Delsarte–Yudin bounds for 92 particles on the sphere S³ with the Yukawa repulsion exp(−2r)/r

N = 92 classical particles lie on the unit sphere in ℝ⁴, and r is the chord between two. The energy E sums exp(−2r)/r over all 4186 pairs, and E₀ is its minimum.

Bounds are rounded outwards (lower ones down, upper ones up). Gaps come from the printed bounds, and shares of the gap are rounded so that they add up.

Write exp(−2r)/r as f(t), with t = x·y = 1 − r²/2. The zonal polynomials of S³ are P₁ = t, P₂ = (4t² − 1)/3, P₃ = 2t³ − t, P₄ = (16t⁴ − 12t² + 1)/5, P₅ = (16t⁵ − 16t³ + 3t)/3, P₆ = (64t⁶ − 80t⁴ + 24t² − 1)/7, … By the addition theorem, each structure factor S_k = 1 + (1/46) Σ_pairs P_k(t) is a sum of squares. For h = Σ c_k P_k,
E = 4232 c₀ − 46 h(1) + Σ_pairs (f − h) + 46 Σ_(k≥1) c_k S_k,
so E₀ ≥ 4232 c₀ − 46 h(1) if h ≤ f and c₁, c₂, … ≥ 0.

Where should h touch f? The uniform moments are ⟨t^j⟩ = 0, 1/4, 0, 1/8, 0, 5/64, 0, 7/128, 0, … If S₁ to S_m vanished, a particle's 91 partners would have Σ t^j = 92⟨t^j⟩ − 1 = −1, 22, −1, 21/2, −1, 99/16, −1, 129/32, −1, … up to j = m. Rule m, the Gauss or Radau quadrature for these sums, puts w partners at each root t of a polynomial. As f's derivatives are nonnegative, its Hermite interpolant there is an h ≤ f. Each has c_k ≥ 0, and proves E₀ ≥ 46 Σ w f. The last column is the rule's own 1 + Σ w P_(m+1)(t), which no real configuration can make negative. The table skips some m, and its entries are calculated from the unrounded t and w.
m | polynomial | t (w) | f(t) | lower bound | S_(m+1)
1 | 91t + 1 | −0.011 (91) | 0.04093 | 171 | −29
2 | (t + 1)(30t − 7) | −1 (18.03), 7/30 (72.97) | 0.009158, 0.06786 | 235 | −32
3 | 29t² + t − 7 | −0.509 (44.92), 0.474 (46.08) | 0.01784, 0.1255 | 302.8 | −16
4 | (t + 1)(42t² − 12t − 7) | −1 (6.36), −0.290 (50.1), 0.575 (34.54) | 0.009158, 0.02508, 0.1718 | 333.4 | −18
5 | 78t³ + 6t² − 37t − 1 | −0.715 (22.11), −0.027 (44.8), 0.665 (24.09) | 0.01329, 0.03971, 0.2378 | 358.8 | −10
7 | 248t⁴ + 40t³ − 171t² − 15t + 13 | −0.818 (11.86), −0.341 (31.44), 0.252 (32.72), 0.746 (14.98) | 0.01157, 0.02308, 0.07082, 0.3368 | 378.43 | −6.1
8 | (t + 1)(1040t⁴ − 176t³ − 624t² + 66t + 39) | −1 (1.51), −0.704 (17.09), −0.215 (31), 0.325 (28.34), 0.762 (13.07) | 0.009158, 0.01350, 0.02840, 0.08434, 0.3655 | 381.47 | −4.7
9 | 592t⁵ + 240t⁴ − 496t³ − 144t² + 75t + 9 | −0.883 (6.28), −0.560 (19.6), −0.107 (28.3), 0.374 (24.78), 0.771 (12.04) | 0.01062, 0.01653, 0.03431, 0.09532, 0.3817 | 382.71 | −0.23
10 | (t + 1)(1056t⁵ + 400t⁴ − 880t³ − 240t² + 132t + 15) | −1 (0.17), −0.872 (6.54), −0.552 (19.53), −0.102 (28.09), 0.375 (24.65), 0.771 (12.01) | 0.009158, 0.01079, 0.01674, 0.03458, 0.09569, 0.3821 | 382.73 | 8.1
At m = 11, 16t⁶ + 336t⁵ + 120t⁴ − 280t³ − 78t² + 42t + 5 has a root outside (−1, 1). Rule 10 has S₁₂ = 3.7, S₁₃ = −5.3, S₁₄ = 0.66, S₁₅ = 0.94, S₁₆ = 0.90.

For an explicit h of degree 5, round the nodes to −0.7, −0.7, 0, 0, 0.7, 0.7 (doubled where h is tangent). Calculated unrounded and shown to 4 decimals, f's divided differences are
order 0: 0.0136, 0.0136, 0.0418, 0.0418, 0.2742, 0.2742
order 1: 0.0187, 0.0403, 0.08, 0.3321, 1.1651
order 2: 0.0309, 0.0567, 0.3601, 1.1901
order 3: 0.0369, 0.2167, 1.1857
order 4: 0.1284, 0.6922
order 5: 0.4027
h = 0.0136 + 0.0187(t + 0.7) + 0.0309(t + 0.7)² + 0.0369(t + 0.7)²t + 0.1284(t + 0.7)²t² + 0.4027(t + 0.7)²t²(t − 0.7)
= 0.0418 + 0.08t + 0.0073t² + 0.0194t³ + 0.4103t⁴ + 0.4027t⁵
= 0.0949 + 0.2155 P₁ + 0.2363 P₂ + 0.211 P₃ + 0.1282 P₄ + 0.0755 P₅.
Here f − h = (t + 0.7)²t²(t − 0.7)² f⁽⁶⁾(ξ)/720 ≥ 0, h(1) = 0.961 and E₀ ≥ 357.

Rule 10 violates S₁₃ ≥ 0. Linear programs go further, with h ≤ f proved in interval arithmetic.
degree | k > 10 held at S_k ≈ 0 | nearest shells t (w) with w ≥ 0.01, uncertified | lower bound | next S_k ≤ −0.002 (k ≤ 30) | seconds
13 | 13 | −0.043 (23.51), 0.388 (23.31), 0.773 (11.82) | 382.893 | S₁₄ = −2.8 | 0.09
14 | 13, 14 | 0.014 (17.5), 0.395 (22.43), 0.773 (11.76) | 382.930 | S₁₅ = −3.4 | 0.1
15 | 13, 14, 15 | 0.163 (12.44), 0.421 (18.64), 0.775 (11.51) | 383.086 | S₁₆ = −0.95 | 0.1
16 | 13, 14, 15, 16 | 0.196 (12.32), 0.428 (17.44), 0.775 (11.48) | 383.094 | S₁₇ = −0.90 | 0.1
30 | 13, 14, 15, 16, 17, 25, 26 | 0.248 (12.06), 0.44 (15.26), 0.775 (11.42) | 383.122 | – | 0.1

The best of 1000 numerical descents has, numerically, 47 kinds of site, with t from −0.959 to 0.827. Its verified energy gives 383.122 ≤ E₀ ≤ 383.875. Random positions average 520.0, so the correlation energy (the amount that the upper bound saves) is 136.1. Relative to the correlation energy, the gap is 156% at degree 1, 109% at 2, 60% at 3, 37% at 4, 18% at 5, 4.0% at 7, 1.8% at 8, 0.86% at 9, 0.84% at 10, 0.72% at 13, 0.69% at 14, 0.58% at 15, 0.57% at 16 and 0.55% at 30.

Of the remaining gap of 0.753, Σ (f − h) supplies 48.9% (all shares are uncertified, and from unrounded values). Here the trial's pairs are assigned to the relaxed optimum's nearest shell in t, for the first 7 of 9:
r | partners, relaxed | partners, trial | share of gap
0.670 | 11.4 | 11.8 | 42.4%
1.059 | 15.3 | 15.76 | 2.4%
1.226 | 12.1 | 11.85 | 0.2%
1.435 | 9.99 | 8.89 | 0.1%
1.533 | 15.3 | 15.24 | under 0.1%
1.650 | 4.37 | 5.5 | under 0.1%
1.754 | 11.0 | 9.54 | under 0.1%
The S_k supply 51.1%, with 22.2% from those that the next table leaves out. Forbidding P_k at degree 30 adds the last column to the relative gap. A 0 means zero within the solvers' tolerance.
k | c_k | relaxed S_k | trial S_k | share of gap | loss
1 | 0.246 | 0 | 3.4×10⁻⁷ | under 0.1% | 229%
2 | 0.300 | 0 | 5.2×10⁻⁵ | 0.1% | 139%
8 | 0.0297 | 0 | 0.073 | 13.3% | 2.9%
9 | 0.0106 | 0 | 0.16 | 10.6% | 0.77%
10 | 0 | 1.7 | 2.1 | 0% | 0
11 | 0 | 5.7 | 4.6 | 0% | 0
12 | 0 | 1.3 | 1.1 | 0% | 0
13 | 0.00328 | 0 | 0.25 | 4.9% | 0.20%

No slack term can exceed the gap, so a ground state has every r ≥ 0.28 (by interval bounds on the last f − h; the trial's least is 0.588) and S₁ ≤ 0.753/(46c₁) ≤ 0.067, or |Σx| ≤ 2.5.